Temple and Schur bounds for Ni₄ as a cubane

All 4 sites are Ni²⁺ (s = 1). H = Σ J Sᵢ·Sⱼ over 6 bonds (model values, cm⁻¹):
J = 11 on 3–4
J = 10 on 1–2, 1–4, 2–3
J = 4 on 1–3, 2–4
Bound E(S), the lowest energy of total spin S, and find the ground state's spin.

Bounds are rounded outwards (lower ones down, upper ones up), and the squared elements w and the terms of Schur's sum are rounded up. Errors and differences come from the printed numbers.

With S(…) summing spins, H is H₀ = 4 S₁·S₃ + 4 S₂·S₄ + 10 S(1,3)·S(2,4) plus V = S₃·S₄. If S(1,3) and S(2,4) have spins a and b, H₀ has Kambe's levels ε = −3 a(a+1) − 3 b(b+1) + 5 S(S+1) − 16. Also S₃·S₄ ≥ −1×(1 + 1) = −2.

By Weyl, a sector's nth level is at least its nth ε − 2; ρ is this bound for n = 2. Its first Kambe state has ⟨H⟩ = η ≥ E, where each bond of V adds J × projection factors × the dot product of the groups it joins. V's squared elements w to other states follow from 6j symbols, and only nonzero ones are listed. Temple gives E ≥ η − Σw/(ρ − η) if η < ρ. The Schur complement gives E ≥ L if L < ρ and Σ w/(ε − 2 − L) ≤ η − L.

S = 0, 3 multiplets: (a, b) = (2, 2) at ε = −52, (1, 1) at −28, (0, 0) at −16.
  η = −52 + 1×(1/2)×(1/2)×(−6) = −53.5, and ρ = −30.
  To (1, 1) at −28: w < 0.41667
  Temple: E ≥ −53.5 − 0.41667/23.5 ≥ −53.5178.
  Schur: L = −53.5178 works, as 0.41667/23.5178 ≤ 0.017718 ≤ 0.0178.

S = 1, 6 multiplets: (a, b) = (2, 2) at ε = −42, (1, 2) at −30, (2, 1) at −30, (1, 1) at −18, …
  η = −42 + 1×(1/2)×(1/2)×(−5) = −43.25, and ρ = −32.
  To (1, 2) at −30: w = 3/16 = 0.1875
  To (2, 1) at −30: w = 3/16 = 0.1875
  To (1, 1) at −18: w = 5/16 = 0.3125
  Temple: E ≥ −43.25 − 0.6875/11.25 ≥ −43.3112.
  Schur: L = −43.2967 works, as 0.1875/11.2967 + 0.1875/11.2967 + 0.3125/23.2967 ≤ 0.0166 + 0.0166 + 0.01342 = 0.04662 ≤ 0.0467.

Diagonalization certifies −53.5166793 ≤ E(0) ≤ −53.5166792. Errors from that upper end, relative to η − E ≈ −53.5 + 53.5166792 = 0.0166792, with Schur and Ritz keeping the lowest Kambe states exactly:
  Weyl: ≥ −54 (2898%)
  Temple: ≥ −53.5178 (6.7%)
  1 state: ≥ −53.5178 (6.7%), ≤ −53.5 (100%)
  2 states: ≥ −53.5166806 (<0.01%), ≤ −53.516655 (0.15%)
Second-order perturbation theory, −53.5 − 0.41667/24 ≈ −53.51736, is too low by 4.1% of η − E.

For other spins Weyl gives E(2) ≥ −24 from (2, 2), E(3) ≥ 6 from (2, 2), E(4) ≥ 46 from (2, 2). So S = 0 is lowest, by between −43.2967 + 53.5166792 = 10.2199792 and −43.25 + 53.5166793 = 10.2666793 cm⁻¹.